A parabolic quantum dot with Rashba coupling and an exchange field

An electron in the continuum plane has H = ½π² + ½r² + 2(σ_xπ_y − σ_yπ_x) + ½σ_z, with π = p, Pauli matrices σ and ħ = m = e = 1. Enclose E, the lowest level with J = L_z + σ_z/2 = 1/2.

Bounds, including intermediate ones, are rounded outwards (lower ones down, upper ones up). Relative gaps come from the printed numbers.

With n₊ and n₋ circular quanta, L_z = n₊ − n₋ and the energy is 1 + n₊ + n₋ + ½σ_z. The coupling raises n₊ while turning ↑ to ↓, with the squared element 4(n₊ + 1), and raises n₋ while turning ↓ to ↑, with 4(n₋ + 1). The sector is a chain with energies aᵢ and bonds bᵢ from i to i + 1:
i | n₊, n₋, spin | aᵢ | bᵢ²
0 | 0, 0, ↑ | 1.5 | 4
1 | 1, 0, ↓ | 1.5 | 4
2 | 1, 1, ↑ | 3.5 | 8
3 | 2, 1, ↓ | 3.5 | 8
4 | 2, 2, ↑ | 5.5 | 12
5 | 3, 2, ↓ | 5.5 | 12
6 | 3, 3, ↑ | 7.5 | 16
7 | 4, 3, ↓ | 7.5 | 16
8 | 4, 4, ↑ | 9.5 | 20
9 | 5, 4, ↓ | 9.5 | 20
10 | 5, 5, ↑ | 11.5 | 24
11 | 6, 5, ↓ | 11.5 | 24
12 | 6, 6, ↑ | 13.5 | 28
13 | 7, 6, ↓ | 13.5 | 28

Read as a gauge field, the coupling costs 4, and the diamagnetic inequality gives H ≥ 1 − 4 − 0.5 = −3.5.

Cutting the chain gives upper bounds. For lower bounds, Cauchy–Schwarz trades each bond b of the tail for shifts −w and −b²/w of its two sites. If the tail then stays above ε, there are at most as many levels below ε as negative pivots dᵢ = aᵢ − ε − bᵢ²/dᵢ₊₁.

Keep 6 sites, with w alternating between 2 and 2.3 from b₅ on. Site 6 becomes 7.5 − 2.3 − 12/2 ≥ −0.800, and site 7 becomes 7.5 − 2 − 16/2.3 ≥ −1.457. Every two sites these rise by 0 and 0.26. At ε = −1.467:
  d₅ = 6.967 − 2 ≈ 4.967
  d₄ = 6.967 − 12/4.967 ≈ 4.551055
  d₃ = 4.967 − 8/4.551055 ≈ 3.20917
  d₂ = 4.967 − 8/3.20917 ≈ 2.47414
  d₁ = 2.967 − 4/2.47414 ≈ 1.350277
  d₀ = 2.967 − 4/1.350277 ≈ 0.0046
With no negative pivots, E ≥ −1.467. The plain cut at ε = −1.426 has
  d₅ = 6.926
  d₄ = 6.926 − 12/6.926 ≈ 5.193398
  d₃ = 4.926 − 8/5.193398 ≈ 3.385583
  d₂ = 4.926 − 8/3.385583 ≈ 2.563039
  d₁ = 2.926 − 4/2.563039 ≈ 1.365353
  d₀ = 2.926 − 4/1.365353 ≈ −0.0036
With one negative pivot, E ≤ −1.426.

Keep 12 sites, with w alternating between 2 and 2.2 from b₁₁ on. Site 12 becomes 13.5 − 2.2 − 24/2 ≥ −0.7000000, and site 13 becomes 13.5 − 2 − 28/2.2 ≥ −1.2272728. Every two sites these rise by 0 and 0.18. At ε = −1.4597111:
  d₁₁ = 12.9597111 − 2 ≈ 10.9597111
  d₁₀ = 12.9597111 − 24/10.9597111 ≈ 10.769872355
  d₉ = 10.9597111 − 20/10.769872355 ≈ 9.102678877
  d₈ = 10.9597111 − 20/9.102678877 ≈ 8.7625557054
  d₇ = 8.9597111 − 16/8.7625557054 ≈ 7.1337597979
  d₆ = 8.9597111 − 16/7.1337597979 ≈ 6.7168545344
  d₅ = 6.9597111 − 12/6.7168545344 ≈ 5.1731605742
  d₄ = 6.9597111 − 12/5.1731605742 ≈ 4.6400460079
  d₃ = 4.9597111 − 8/4.6400460079 ≈ 3.2355902645
  d₂ = 4.9597111 − 8/3.2355902645 ≈ 2.487210151
  d₁ = 2.9597111 − 4/2.487210151 ≈ 1.351483505
  d₀ = 2.9597111 − 4/1.351483505 ≈ 0.00000054
With no negative pivots, E ≥ −1.4597111. The plain cut at ε = −1.4597043 has
  d₁₁ = 12.9597043
  d₁₀ = 12.9597043 − 24/12.96 ≈ 11.108
  d₉ = 10.9597043 − 20/11.108 ≈ 9.1592
  d₈ = 10.9597043 − 20/9.1592 ≈ 8.7761
  d₇ = 8.9597043 − 16/8.7761 ≈ 7.13657
  d₆ = 8.9597043 − 16/7.13657 ≈ 6.71773
  d₅ = 6.9597043 − 12/6.71773 ≈ 5.173387
  d₄ = 6.9597043 − 12/5.173387 ≈ 4.6401407
  d₃ = 4.9597043 − 8/4.6401407 ≈ 3.23561865
  d₂ = 4.9597043 − 8/3.23561865 ≈ 2.487225042
  d₁ = 2.9597043 − 4/2.487225042 ≈ 1.351486333
  d₀ = 2.9597043 − 4/1.351486333 ≈ −0.000000066
With one negative pivot, E ≤ −1.4597043.

In exact arithmetic, with gaps relative to the oscillator energy 1:
sites | first w | lower | upper | relative gap | seconds
1 | 3.3 | −1.9 | 1.6 | 3.5 | 0.03
2 | 2 | −1.8 | −0.4 | 1.4 | 0.04
3 | 2.7 | −1.54 | −0.99 | 0.55 | 0.04
4 | 2 | −1.52 | −1.25 | 0.27 | 0.04
5 | 2.5 | −1.48 | −1.36 | 0.12 | 0.04
6 | 2 | −1.467 | −1.426 | 0.041 | 0.04
8 | 2 | −1.4602 | −1.4565 | 0.0037 | 0.04
10 | 2 | −1.45973 | −1.45953 | 2.0e-4 | 0.04
12 | 2 | −1.4597111 | −1.4597043 | 6.8e-6 | 0.04
15 | 2.2 | −1.459710498 | −1.459710474 | 2.4e-8 | 0.04

The eigenstate's weights on sites 0 to 11 are about 0.1578, 0.3456, 0.2234, 0.1707, 0.0634, 0.0284, 0.0076, 0.0024, 5.0e-4, 1.2e-4, 2.1e-5 and 4.0e-6 (uncertified). The unrounded weights of all sites give ⟨σ_z⟩ ≈ −0.094.

The lowest level at six values of J:
J | without the coupling | lower | upper
3/2 | 2.5 | −1.16254 | −1.16253
1/2 | 1.5 | −1.45972 | −1.45971
−1/2 | 0.5 | −1.50001 | −1.49999
−3/2 | 1.5 | −1.21534 | −1.21533
−5/2 | 2.5 | −0.79450 | −0.79449
−7/2 | 3.5 | −0.29447 | −0.29446
Of these, J = −1/2 is the lowest.